The order of the levels of a cored Dehnen halo

In the continuum in three dimensions, H = −½∇² + V(r) (ħ = 1, unit mass), with V(r) = −15(1 + 2r)/(1 + r)². A level's label starts with its number of radial nodes plus one. In what order do the lowest levels come, and how short a proof does each step have?

Bounds are rounded outwards (lower ones down, upper ones up), and each staircase's heights away from the curve that it bounds, sometimes with an extra margin. Gaps between levels come from the printed numbers.

At a fixed energy ε, w = √r times the radial function obeys w″ = Qw in the variable ln r, with Q = (ℓ + ½)² + 2r²(V − ε). By Sturm's theorem its zeros count the sector's levels below ε, and raising Q can only remove zeros. So a staircase above Q can prove that one level is below ε, and a staircase below Q that the next is above. The table lists consecutive levels from a validated integration, with the running number of states, not counting spin. It then gives the gap to the next level, between the middles of their intervals and relative to the lower one's binding energy, a separating ε, and the fewest steps found for the two staircases, with at most 60 each and round radii.

level | E between | states | gap | ε | steps
1s | −10.66 and −10.65 | 1 | 18% | −9.3 | 5 + 4
1p | −8.734 and −8.733 | 4 | 12% | −8.2 | 8 + 11
2s | −7.693 and −7.692 | 5 | 5.6% | −7.4 | 23 + 15
1d | −7.265 and −7.264 | 10 | 9.5% | −6.9 | 9 + 14
2p | −6.576 and −6.575 | 13 | 7.0% | −6.3 | 19 + 8
1f | −6.114 and −6.113 | 20 | 3.5% | −6.05 | 33 + 57
3s | −5.903 and −5.902 | 21 | 4.5% | −5.72 | 43 + 47
2d | −5.640 and −5.639 | 26 | 7.9% | −5.4 | 17 + 5
1g | −5.194 and −5.193 | 35 | – | – | –

Two of these pairs of staircases are written out below. On a step of height ±k², let a be k times its length in ln r. Then y = w′/w becomes k(y + k tanh a)/(k + y tanh a) for +k², and k(y − k tan a)/(k + y tan a) for −k². A finite first step starts w at y = k, and the last step adds a zero if it's entered with y < −k. A wall is an infinitely high step, which starts w at zero or ends the count. Each row gives the radius where a step ends, its height (proved in interval arithmetic), a, the new y and the zeros so far. The proof itself uses unrounded a and y.

For 1d < −6.9, Q = 6.25 + 13.8r² − 30r²/(1 + r)² − 60r³/(1 + r)², and a staircase above Q must give at least one zero:
r | height | a | y | zeros
0.65 | 6.26 | – | 2.502 | 0
0.89 | 1.38 | 0.3692 | 1.665 | 0
1.1 | −1.31 | 0.2425 | 1.016 | 0
1.35 | −3.39 | 0.3771 | 0.2354 | 0
2 | −5.21 | 0.8971 | −2.324 | 0
2.35 | −1.68 | 0.2090 | −4.194 | 0
2.8 | 6.95 | 0.4619 | −9.750 | 0
3.9 | 48.91 | 2.317 | 7.870 | 1
∞ | wall | – | – | 1

For 2p > −6.9, Q = 2.25 + 13.8r² − 30r²/(1 + r)² − 60r³/(1 + r)², and a staircase below Q must give at most one zero:
r | height | a | y | zeros
0.265 | 1.2 | – | 1.095 | 0
0.36 | 0.4 | 0.1938 | 0.9136 | 0
0.45 | −0.5 | 0.1578 | 0.6645 | 0
0.53 | −1.3 | 0.1866 | 0.4048 | 0
0.62 | −2.3 | 0.2379 | 0.03481 | 0
0.73 | −3.6 | 0.3099 | −0.5694 | 0
0.86 | −5 | 0.3665 | −1.582 | 0
1.05 | −7 | 0.5281 | −4.801 | 0
2.1 | −10.3 | 2.225 | −0.2072 | 1
2.35 | −8.5 | 0.3279 | −1.229 | 1
2.65 | −5.7 | 0.2868 | −2.279 | 1
3 | −0.5 | 0.08772 | −3.267 | 1
3.6 | 8.3 | 0.5253 | −4.143 | 1
∞ | 30.4 | – | k ≈ 5.514 | 1

For 2d < −5.4, Q = 6.25 + 10.8r² − 30r²/(1 + r)² − 60r³/(1 + r)², and a staircase above Q must give at least two zeros:
r | height | a | y | zeros
0.47 | 6.3 | – | 2.510 | 0
0.64 | 2.7 | 0.5073 | 1.912 | 0
0.76 | 0.3 | 0.09413 | 1.479 | 0
0.86 | −1.6 | 0.1564 | 1.080 | 0
0.98 | −3.2 | 0.2337 | 0.5724 | 0
1.1 | −5.1 | 0.2609 | −0.02853 | 0
1.25 | −7 | 0.3382 | −0.9628 | 0
1.4 | −9.2 | 0.3437 | −2.311 | 0
2 | −11.3 | 1.199 | 14.33 | 1
2.7 | −17.2 | 1.245 | 0.1842 | 1
2.95 | −15.2 | 0.3452 | −1.198 | 1
3.2 | −12 | 0.2818 | −2.445 | 1
3.5 | −6.6 | 0.2302 | −3.922 | 1
3.9 | 3.3 | 0.1966 | −6.144 | 1
4.4 | 20.2 | 0.5422 | −12.11 | 1
5.8 | 94.6 | 2.687 | 10.59 | 2
∞ | wall | – | – | 2

For 1g > −5.4, Q = 20.25 + 10.8r² − 30r²/(1 + r)² − 60r³/(1 + r)², and a staircase below Q must give no zeros:
r | height | a | y | zeros
1.3 | 3.99 | – | 1.997 | 0
1.7 | −0.87 | 0.2502 | 1.137 | 0
3.2 | −4.26 | 1.306 | −2.134 | 0
3.9 | 1.97 | 0.2777 | −2.981 | 0
∞ | 17.27 | – | k ≈ 4.156 | 0